Young-diagram inequalities for an SU(4) strip with three sites, two squares and one hexagon per cell

For each n ∈ ℤ, the sites aₙ, bₙ and cₙ have four states (colours), P swaps two sites, and

H = Σₙ [P(aₙ, bₙ) + P(aₙ, cₙ) + P(aₙ, aₙ₊₁) + P(bₙ, cₙ₊₁) + P(cₙ, aₙ₊₂)].

Bound the ground-state energy per cell, e, in exact rationals.

Bounds are rounded outwards (lower ones down, upper ones up), but values after ≈ are rounded to the nearest. The gap and percentages come from the printed bounds.

Averaged over n, let x = ⟨P(aₙ, bₙ)⟩, y = ⟨P(aₙ, cₙ)⟩, z = ⟨P(aₙ, aₙ₊₁)⟩, u = ⟨P(bₙ, cₙ₊₁)⟩ and v = ⟨P(cₙ, aₙ₊₂)⟩, so that e = x + y + z + u + v. A block here is two groups of sites, with one coupling inside each and one between them. The sum P(A) of all swaps in a group equals Σ(column − row) over the boxes of its Young diagram, which has at most four rows and is written by row lengths. The swaps across are P(A; B) = P(A ∪ B) − P(A) − P(B), and α⊗β → γ gives the diagrams of A, B and A ∪ B. A block's lowest level is a linear inequality on the means, and a linear program combines these.

Single bonds give x ≥ −1, y ≥ −1, z ≥ −1, u ≥ −1 and v ≥ −1, so e ≥ −1 − 1 − 1 − 1 − 1 = −5. Such blocks of three or four gain nothing in x, y, z, u and v alone.

Blocks of five sites:
- P(c₁, a₂, b₃, c₃; a₃) is least for [211]⊗[1] → [2111], at −5 + 2 = −3, so x + y + z + v ≥ −3 (the last optimum had −4).
Then e = (x + y + z + v) + u ≥ −3 − 1 = −4. An optimal point is x = −1, y = −2/3, z = −2/3, u = −1, v = −2/3. Such blocks of six gain nothing in x, y, z, u and v alone.

Bring in the uncoupled p = ⟨P(bₙ, aₙ₊₁)⟩, which must cancel in the end:
- P(c₁, a₂, b₃, c₃, a₄; a₃) is least for [221]⊗[1] → [2211], at −5 + 2 = −3, tied with [311]⊗[1] → [3111], so x + y + 2z + v ≥ −3 (was −11/3).
- P(c₁, a₂, b₂, b₃, c₃; a₃) is least for [221]⊗[1] → [2211], at −5 + 2 = −3, tied with [311]⊗[1] → [3111], so x + y + z + v + p ≥ −3.
- 2P(b₁, a₂; c₂) − P(b₁, a₂) is least for [11]⊗[1] → [111], at 2(−3 + 1) − (−1) = −3, tied with [2]⊗[1] → [21], so 2y + 2u − p ≥ −3.
Then e = (2/5)x + (2/5)(x + y + 2z + v) + (1/5)(x + y + z + v + p) + (1/5)(2y + 2u − p) + (3/5)u + (2/5)v ≥ −2/5 − 6/5 − 3/5 − 3/5 − 3/5 − 2/5 = −19/5 = −3.8. An optimal point is x = −1, y = −3/5, z = −1/5, u = −1, v = −1, p = −1/5.

Bring in the uncoupled q = ⟨P(aₙ, aₙ₊₂)⟩ and r = ⟨P(bₙ, aₙ₊₃)⟩, which must cancel in the end:
- P(a₁, c₁, b₂, b₃, c₃; a₃) is least for [221]⊗[1] → [2211], at −5 + 2 = −3, tied with [311]⊗[1] → [3111], so x + y + v + p + q ≥ −3.
- 3P(b₁, a₂, a₄; c₂) − P(b₁, a₂, a₄) is least for [111]⊗[1] → [1111], at 3(−6 + 3) − (−3) = −6, tied with [21]⊗[1] → [211] and [3]⊗[1] → [31], so 3y + 3u + 3v − p − q − r ≥ −6.
- P(b₁, a₄) is ±1, so r ≥ −1.
Then e = (3/8)x + (1/2)(x + y + 2z + v) + (1/8)(x + y + v + p + q) + (1/8)(3y + 3u + 3v − p − q − r) + (5/8)u + (1/8)r ≥ −3/8 − 3/2 − 3/8 − 3/4 − 5/8 − 1/8 = −15/4 = −3.75. An optimal point is x = −1, y = −1/2, z = −1/4, u = −1, v = −1, p = −1/4, q = −1/4, r = −1.

All two-group blocks of up to six among nine consecutive sites (ordered a₁, b₁, c₁, a₂, …), with 24 unknowns, give e ≥ −437/119 ≈ −3.6723 from 11 inequalities, a separate certificate that is not printed. The uncoupled p, q and r were picked with hindsight, by trying subsets of the means in this program's certificate.

From above, take products of antisymmetrized blocks. A swap is −1 inside one, and between blocks its mean is the chance of equal colours. Periods of 1, 2, 3 and 4 cells were searched.
- Single sites, repeated every two cells: give colour 1 to a₁, b₂, c₂ and colour 2 to b₁, c₁, a₂. Then x = 0, y = 0, z = 0, u = 0 and v = 0, so e ≤ 0.
- Pairs, repeated every two cells: antisymmetrize a₁a₂ in colours {1, 2}, b₁c₂ in colours {3, 4} and b₂c₃ in colours {3, 4}. Then x = 0, y = 0, z = (−1 + 1/2)/2 = −1/4, u = −1 and v = 0, so e ≤ −5/4 = −1.25.
- Up to four sites, repeated every two cells: antisymmetrize b₁c₂ in colours {1, 2} and a₂b₂a₃c₃ in a singlet. Then x = (1/4 − 1)/2 = −3/8, y = (−1 + 1/4)/2 = −3/8, z = (1/4 − 1)/2 = −3/8, u = −1 and v = 1/4, so e ≤ −15/8 = −1.875.

Numerically, weighted clusters of 8 sites certify e ≥ −3.333 (0.7 s for the best cluster tried), and a matrix-product state of bond dimension 32 certifies e ≤ −2.378 (12 s). The gap between the rational bounds −437/119 (from all two-group blocks) and −15/8 is 1.797, about 50% of the best upper bound's depth below the infinite-temperature energy of 1.25.

The matrix-product state has x = −0.568, y = −0.598, z = −0.281, u = −0.861, v = −0.070, p = −0.371, q = 0.227 and r = 0.193 (uncertified).

With coupling J on the v bonds, e = x + y + z + u + Jv. Keep to coupled pairs. Other blocks then matter too:
- P(a₁, b₂, c₂, a₃; a₂) is least for [211]⊗[1] → [2111], at −5 + 2 = −3, so x + y + 2z ≥ −3.

J | optimal x, y, z, u, v | e ≥
0 to 1/2 | −1, −1, −1/2, −1, 0 | −7/2
1/2 to 4 | −1, −1, 0, −1, −1 | −3 − J